Thermal correlation of the spin-½ transverse-field Ising ferromagnet on the dual bow-tie lattice with two types of bond at T = 5

The infinite dual bow-tie lattice has sites A, B and C in each cell (x,y). With a bare letter meaning cell 0, the bonds of type 1 are the translates of A–B, A–B(1,0) and A–C(0,−1); those of type 2 are the translates of B–C and B–C(−1,0). Each site has Pauli matrices X, Y, Z, and H is the sum of −XᵢXⱼ over bonds of type 1, −(1/2) XᵢXⱼ over bonds of type 2 and −Zᵢ over sites. Bound ⟨X₁X₂⟩, where spin 1 is on A and spin 2 is on B, in any equilibrium state at temperature T = 5 that has all of H's symmetries.

Bounds are rounded outwards (lower ones down, upper ones up), unless marked "about". Gaps come from the printed numbers.

In equilibrium no local operator a can lower the free energy, which gives the energy–entropy balance ⟨a†[H,a]⟩/T ≥ ⟨a†a⟩ ln(⟨a†a⟩/⟨aa†⟩). The right side is convex, and so at least its tangent (1 + t)⟨a†a⟩ − c⟨aa†⟩ whenever c ≥ eᵗ.

Number the nearby sites 3 = B(1,0), 4 = C(0,−1), 5 = A(−1,0), 6 = C, 7 = C(−1,0). Then [H, X₁] = −2iY₁ and [H, Z₁] = 2iY₁X₂ + 2iY₁X₃ + 2iY₁X₄, and so on. Symmetry, with complex conjugation, reduces the averages needed below to m₁ = ⟨X₁X₂⟩, m₂ = ⟨Y₁Y₂⟩, m₃ = ⟨Z₁Z₂⟩, m₄ = ⟨X₂X₆⟩, m₅ = ⟨X₁X₅⟩, m₆ = ⟨X₁X₆⟩, m₇ = ⟨X₁X₇⟩, m₈ = ⟨X₁X₄⟩, m₉ = ⟨X₂X₃⟩, m₁₀ = ⟨X₂X₄⟩, m₁₁ = ⟨Z₂⟩ and m₁₂ = ⟨Z₁⟩. Each inequality is scaled to whole numbers.

For a lower bound:
a = X₁X₂ + Y₁Y₂ − Z₁Z₂ has ⟨a†a⟩ = 3 + 2m₁ + 2m₂ − 2m₃, ⟨aa†⟩ = 3 + 2m₁ + 2m₂ − 2m₃ and ⟨a†[H,a]⟩ = 8m₁ + 4m₄ + 4m₅ + 2m₆ + 2m₇ + 4m₈ + 4m₉ + 4m₁₀, and with t = 0, c = 1 gives 4m₁ + 2m₄ + 2m₅ + m₆ + m₇ + 2m₈ + 2m₉ + 2m₁₀ ≥ 0.
a = Z₂ − iX₁Y₂ has ⟨a†a⟩ = 2 − 2m₁, ⟨aa†⟩ = 2 + 2m₁ and ⟨a†[H,a]⟩ = −4 + 8m₁ + 4m₄ − 4m₅ − 2m₆ − 2m₇ + 2m₁₁ + 2m₁₂, and with t = 1/4, c = 9/7 gives −51 + 467m₁ + 56m₄ − 56m₅ − 28m₆ − 28m₇ + 28m₁₁ + 28m₁₂ ≥ 0.
a = −iY₁X₂ + Z₁ has ⟨a†a⟩ = 2 − 2m₁, ⟨aa†⟩ = 2 + 2m₁ and ⟨a†[H,a]⟩ = −4 + 8m₁ + 4m₈ − 4m₉ − 4m₁₀ + 2m₁₁ + 2m₁₂, and with t = 1/4, c = 9/7 gives −51 + 467m₁ + 56m₈ − 56m₉ − 56m₁₀ + 28m₁₁ + 28m₁₂ ≥ 0.
Added with weights 26, 1, 1, these make −102 + 1038m₁ + 108m₄ − 4m₅ − 2m₆ − 2m₇ + 108m₈ − 4m₉ − 4m₁₀ + 56m₁₁ + 56m₁₂ ≥ 0. As no m exceeds 1 in size, m₁ ≥ −121/519, about −0.233.

For an upper bound:
a = Z₂ + iX₁Y₂ − iY₁X₂ − Z₁ has ⟨a†a⟩ = 4 + 4m₁ + 4m₂ − 4m₃, ⟨aa†⟩ = 4 − 4m₁ − 4m₂ − 4m₃ and ⟨a†[H,a]⟩ = 8 + 16m₁ + 8m₂ − 8m₃ + 4m₄ + 4m₅ + 2m₆ + 2m₇ + 4m₈ + 4m₉ + 4m₁₀, and with t = 3/2, c = 9/2 gives 24 − 62m₁ − 66m₂ − 24m₃ + 2m₄ + 2m₅ + m₆ + m₇ + 2m₈ + 2m₉ + 2m₁₀ ≥ 0.
a = Z₂ + iX₁Y₂ + iY₁X₂ + Z₁ has ⟨a†a⟩ = 4 + 4m₁ − 4m₂ + 4m₃, ⟨aa†⟩ = 4 − 4m₁ + 4m₂ + 4m₃ and ⟨a†[H,a]⟩ = 8 + 16m₁ − 8m₂ + 8m₃ + 4m₄ + 4m₅ + 2m₆ + 2m₇ + 4m₈ + 4m₉ + 4m₁₀ + 8m₁₁ + 8m₁₂, and with t = 3/2, c = 9/2 gives 24 − 62m₁ + 66m₂ + 24m₃ + 2m₄ + 2m₅ + m₆ + m₇ + 2m₈ + 2m₉ + 2m₁₀ + 4m₁₁ + 4m₁₂ ≥ 0.
Added with weights 1, 1, these make 48 − 124m₁ + 4m₄ + 4m₅ + 2m₆ + 2m₇ + 4m₈ + 4m₉ + 4m₁₀ + 4m₁₁ + 4m₁₂ ≥ 0. As no m exceeds 1 in size, m₁ ≤ 20/31, about 0.645.

Imposing this for every a on k connected sites, at 12 equally spaced t up to ±1.1, with stationarity and positive density matrices on k + 1 sites, is a semidefinite program. Gaps are relative to the last interval's midpoint, 0.204.
k | shapes of k sites | unknown averages | m₁ ≥ | m₁ ≤ | gap | time
1 | 3 | 12 | −0.497 | 0.996 | 732% | 0.1 s
2 | 3 | 81 | 0.063 | 0.392 | 161% | 0.3 s
3 | 8 | 625 | 0.138 | 0.270 | 65% | 14 s

At k = 3, the range is [−0.914, 0.914] without the balance inequalities, [0.133, 0.751] with only the negative t, [0.114, 0.274] with only the positive t, and [0.135, 0.276] with four t up to ±0.9. Leaving out stationarity gives [0.128, 0.282]. At other temperatures, with the t spaced to suit, it is [0.046, 0.054] at T = 20, [0.085, 0.116] at T = 10, [0.173, 0.613] at T = 5/2 and [0.180, 0.876] at T = 5/4.